Forces and potentials from energy bounds for ¹Σ⁺ and ³Σ⁺ in LiHeH⁴⁺ (line, R = 1.25 bohr)

Two electrons move in the continuum around fixed nuclei: Li, H and He lie on a line in that order, with spacing R, where R = 1.25. In atomic units Ĥ = h₁ + h₂ + 1/r₁₂, with h = −∇²/2 − 3/r_Li − 1/r_H − 2/r_He. Energies omit the nuclear repulsion, 2/1.25 + 3/1.25 + 6/2.5 = 6.4. The point group is C∞v, of whose rotations about the z axis only multiples of 45° are used to sort the states. In each of the sectors ¹Σ⁺ (totally symmetric) and ³Σ⁺, the levels are E₀ ≤ E₁ ≤ …, with each multiplet counted once. What does an enclosure of E₀ prove about the exact state?

Bounds are rounded outwards (lower ones and ρ down, upper ones up), and the factor 2λ + 2c − s is rounded up. Relative widths come from the printed numbers.

Certified lower bounds on the levels of h include −6.135 (1σ), −4.203 (2σ), −3.087 (3σ) and −2.188 (4σ). Their sums bound the levels of Ĥ, as the repulsion is positive. Bazley's projection, 1/r₁₂ ≥ (Q r₁₂ Q)⁻¹ with Q spanned by the pairs of 38 orbitals, restores part of it:

sector | some low configurations without repulsion | Bazley's E₀ ≥ | Bazley's E₁ ≥
¹Σ⁺ | (1σ)² −12.270, 1σ 2σ −10.338, 1σ 3σ −9.222 | −10.734 | −9.803
³Σ⁺ | 1σ 2σ −10.338, 1σ 3σ −9.222, 1σ 4σ −8.323 | −9.848 | −8.571

A normalized ψ of K correlated Gaussians has λ = ⟨Ĥ⟩ and r = (Ĥ − λ)ψ. Even with half its kinetic energy, h is certified to stay above −12. So with T the electrons' kinetic energy and any s > 0, Ĥ + c ≥ (T + s)/2 for c = 24 + s/2. Given ρ ≤ E₁ and μ ≥ ⟨r|(Ĥ + c)⁻¹|r⟩, the weighted Temple inequality bounds λ − E₀ by ε = μ(ρ + c)/(ρ − λ). Where Bazley's bound on E₀ is closer, ε is the distance to that. The part χ of ψ orthogonal to the exact state lies above ρ and has ⟨χ|Ĥ − E₀|χ⟩ ≤ ε, so ‖χ‖² ≤ b = ε/(ρ − λ) and ⟨χ|T|χ⟩ ≤ τ = 2ε + (2λ + 2c − s)b. By hydrogen's inequality ⟨χ|1/r|χ⟩ ≤ ‖χ‖‖∇χ‖, its 1/r₁₂ is at most √(bτ), and its Σ1/r over both electrons twice that. For an operator A ≥ 0, √⟨A⟩ obeys the triangle inequality, so the exact mean lies between the two values (√⟨ψ|A|ψ⟩ ± √⟨χ|A|χ⟩)², once the larger is divided by 1 − b. Each step is rounded outwards, with μ covering the rounding of λ, and each ± has one more unit in its last digit for the rounding of the root before it.

¹Σ⁺ has ρ = −9.803, s = 5 and c = 26.5. Some smaller bases give:

K | λ | μ | ε | b | τ | √(T in ψ) ± √τ | exact T
32 | −10.6010 | 0.00257 | 0.0538 | 0.0675 | 1.92 | 2.64 ± 1.40 | [1, 18]
64 | −10.60199 | 0.000279 | 0.00584 | 0.00731 | 0.208 | 2.640 ± 0.458 | [4.7, 9.7]
128 | −10.602092 | 2.16×10⁻⁵ | 0.000452 | 0.000566 | 0.0161 | 2.640 ± 0.128 | [6.3, 7.7]

At K = 256 (29 s), λ = −10.6020993 and μ = 1.95×10⁻⁶. Rounding up, ε = 0.0000408, b = 0.0000408/0.7990993 = 5.11×10⁻⁵, τ = 2·0.0000408 + 26.80·5.11×10⁻⁵ = 0.00146 and √(bτ) = 0.000274.

A | mean in ψ | its root ± √(bound in χ) | exact mean | relative width
T | 6.97010 | 2.6401 ± 0.0384 | [6.76, 7.18] | 6.0%
1/r₁₂ | 1.46973 | 1.2123 ± 0.0167 | [1.429, 1.511] | 5.6%
Σ1/r_Li | 5.14774 | 2.2689 ± 0.0236 | [5.04, 5.26] | 4.3%
Σ1/r_H | 1.81093 | 1.3457 ± 0.0236 | [1.74, 1.88] | 7.7%
Σ1/r_He | 0.89389 | 0.9455 ± 0.0236 | [0.849, 0.940] | 10%

³Σ⁺ has ρ = −8.571, s = 5 and c = 26.5. Some smaller bases give:

K | λ | μ | ε | b | τ | √(T in ψ) ± √τ | exact T
32 | −9.8374 | 0.00331 | 0.0106 | 0.00838 | 0.259 | 2.542 ± 0.510 | [4.1, 9.4]
64 | −9.83874 | 0.000395 | 0.00559 | 0.00441 | 0.137 | 2.542 ± 0.372 | [4.7, 8.6]
128 | −9.838886 | 3.11×10⁻⁵ | 0.000440 | 0.000348 | 0.0108 | 2.542 ± 0.105 | [5.9, 7.1]

At K = 256 (24 s), λ = −9.8388966 and μ = 3.40×10⁻⁶. Rounding up, ε = 0.0000481, b = 0.0000481/1.2678966 = 3.80×10⁻⁵, τ = 2·0.0000481 + 28.33·3.80×10⁻⁵ = 0.00118 and √(bτ) = 0.000212.

A | mean in ψ | its root ± √(bound in χ) | exact mean | relative width
T | 6.46078 | 2.5418 ± 0.0345 | [6.28, 6.64] | 5.6%
1/r₁₂ | 0.47446 | 0.6888 ± 0.0147 | [0.454, 0.495] | 8.6%
Σ1/r_Li | 3.46972 | 1.8627 ± 0.0207 | [3.39, 3.55] | 4.6%
Σ1/r_H | 1.86826 | 1.3668 ± 0.0207 | [1.81, 1.93] | 6.4%
Σ1/r_He | 2.24835 | 1.4994 ± 0.0207 | [2.18, 2.32] | 6.2%

The total energy E is E₀ ∈ [λ − ε, λ] plus the centres' own 6.4. The virial theorem gives the force on a uniform stretch, −R dE/dR = E + ⟨T⟩:

state | E | E + ⟨T⟩ | dE/dR | the frame tends to
¹Σ⁺ | [−4.2022, −4.2020] | [2.5578, 2.9780] | [−2.39, −2.04] | expand
³Σ⁺ | [−3.4390, −3.4388] | [2.8410, 3.2012] | [−2.57, −2.27] | expand

The exact means are ordered (with overlapping ones in braces) as follows.
T: ³Σ⁺ < ¹Σ⁺
1/r₁₂: ³Σ⁺ < ¹Σ⁺
Σ1/r_Li: ³Σ⁺ < ¹Σ⁺
Σ1/r_H: {¹Σ⁺, ³Σ⁺}
Σ1/r_He: ¹Σ⁺ < ³Σ⁺